Coupled CH₃ and CD₃ tops in 2,3-dimethylpyridine

In 2,3-dimethylpyridine (SMILES Cc1cccnc1C), top 1 is a CH₃ on C and top 2 a CD₃ on C, with top 1 nearer to the N atom. Let φᵢ be top i's angle from the potential's minimum, right-handed about the bond that points out to it. With pᵢ = −i∂/∂φᵢ, yᵢ = 1 − cos 3φᵢ and sᵢ = sin 3φᵢ, the model on the torus is, in cm⁻¹,

H = 5.35p₁² + 2.75p₂² + 0.11p₁p₂ + 161y₁ + 211y₂ + 35y₁y₂ − 60s₁s₂.

The potential was fitted to MP2/def2-TZVP energies of relaxed structures (rms error 9 cm⁻¹), and the kinetic terms come from the moments of inertia; the rounded numbers define H. Each pᵢ is conserved modulo 3. Let E(σ₁,σ₂) be the lowest level with pᵢ ≡ σᵢ, and bound E(0,0), E(1,0), E(0,1), E(1,1) and E(1,−1) well enough to order them. All claims are about this model, not about experiment.

Bounds, including derived ones and the separated tops' levels, are rounded outwards (lower ones down, upper ones up), unless marked ≈. The percentage comes from the printed numbers.

First separate the tops, using 0.11p₁p₂ ≥ −0.055(p₁² + p₂²), 35y₁y₂ ≥ 0 and −60s₁s₂ ≥ −30(s₁² + s₂²). Then H ≥ h₁ + h₂, with h₁ = 5.295p₁² + 161y₁ − 30s₁² and h₂ = 2.695p₂² + 211y₂ − 30s₂². Plane waves with a bounded tail give their two lowest levels from below: h₁ has 49.882 and 149.609 for σ = 0, and 49.917 and 148.831 for σ = ±1; h₂ has 42.78 and 127.773 for σ = 0, and 42.78 and 127.769 for σ = ±1. The sum of the two tops' lowest levels bounds a sector's lowest level. The smaller sum with one top excited, β, bounds its next level.

sector | separable bound | β
(0,0) | 92.662 | 177.655
(1,0) | 92.697 | 177.69
(0,1) | 92.662 | 177.651
(1,1) | 92.697 | 177.686
(1,−1) | 92.697 | 177.686

Against the upper bound E(0,0) ≤ 108.334017 found below, this is 15.7 too low (14% of E(0,0), in 400 ms), whereas the product state closest to the last Ritz vector below gives E(0,0) ≤ 109.4, 1.1 higher. Switching on one coupling at a time (uncertified), 0.11p₁p₂ moves the level by −0.0026 and leaves a slack of 0.76; 35y₁y₂ moves the level by 0.81 and leaves a slack of 0.81; −60s₁s₂ moves the level by −0.99 and leaves a slack of 14.

In waves with pᵢ = σᵢ + 3kᵢ, the diagonal is the kinetic energy plus 407, and the elements for a step in (p₁, p₂) are −98 for ±(3, 0), −123 for ±(0, 3), 23.75 for ±(3, 3) and −6.25 for ±(3, −3). Keep |kᵢ| ≤ M. The Ritz vector's mean and variance, evaluated exactly, go into Temple's inequality with β. In the table it first beats the separable bound at M = 3, where it is 108.522 − 101.65/(177.655 − 108.522) ≈ 107.05 for E(0,0). Differences between sectors are taken before the levels' bounds are rounded.

M | E(0,0) | E(1,0) − E(0,0) | E(0,1) − E(0,0) | E(1,1) − E(1,−1) | time
1 | [−126, 145] | [−297, 273] | [−288, 272] | [−323, 322] | 8 ms
2 | [92, 112] | [−21, 20] | [−21, 20] | [−23, 23] | 20 ms
3 | [107.0, 108.6] | [−1.6, 1.6] | [−1.9, 1.6] | [−2.1, 2.1] | 40 ms
4 | [108.280, 108.340] | [−0.04, 0.09] | [−0.10, 0.07] | [−0.11, 0.11] | 50 ms
5 | [108.3329, 108.3341] | [0.0242, 0.0267] | [−0.0023, 0.0014] | [−0.0025, 0.0025] | 80 ms
6 | [108.334004, 108.334018] | [0.025434, 0.025460] | [2.2×10⁻⁵, 6.7×10⁻⁵] | [−3.2×10⁻⁵, 3.2×10⁻⁵] | 100 ms
7 | [108.334016, 108.334017] | [0.025446, 0.025447] | [5.307×10⁻⁵, 5.339×10⁻⁵] | [−2.4×10⁻⁷, 2.3×10⁻⁷] | 200 ms
8 | [108.334016, 108.334017] | [0.025446, 0.025447] | [5.3297×10⁻⁵, 5.3299×10⁻⁵] | [−5.6×10⁻⁹, −3.4×10⁻⁹] | 200 ms
9 | [108.334016, 108.334017] | [0.025446, 0.025447] | [5.3298×10⁻⁵, 5.3299×10⁻⁵] | [−4.4985×10⁻⁹, −4.4922×10⁻⁹] | 300 ms
10 | [108.334016, 108.334017] | [0.025446, 0.025447] | [5.3298×10⁻⁵, 5.3299×10⁻⁵] | [−4.4954×10⁻⁹, −4.4953×10⁻⁹] | 400 ms

The sign of E(1,0) − E(0,0) is fixed at M = 5, the sign of E(0,1) − E(0,0) is fixed at M = 6 and the sign of E(1,1) − E(1,−1) is fixed at M = 8. The last row's bounds also put E(1,0) − E(0,1) in [0.025393, 0.025394] and E(1,1) − E(1,0) in [5.3321×10⁻⁵, 5.3322×10⁻⁵], so the order in 2,3-dimethylpyridine is E(0,0) < E(0,1) < E(1,0) < E(1,1) < E(1,−1). The splitting E(1,0) − E(0,0) is 762.85 to 762.89 MHz. For independent tops the splittings would add; here the mean of E(1,±1) departs from that by an amount in [2.56×10⁻⁸, 2.57×10⁻⁸]. Alone, and uncertified, 0.11p₁p₂ would make E(1,1) − E(1,−1) equal to 9.7×10⁻⁹, and −60s₁s₂ to 1.4×10⁻⁹.

Gaps and ratios use the printed bounds unless stated. Intermediate decimals and uncertified values are each rounded from full precision. The conclusions use the row M = 10.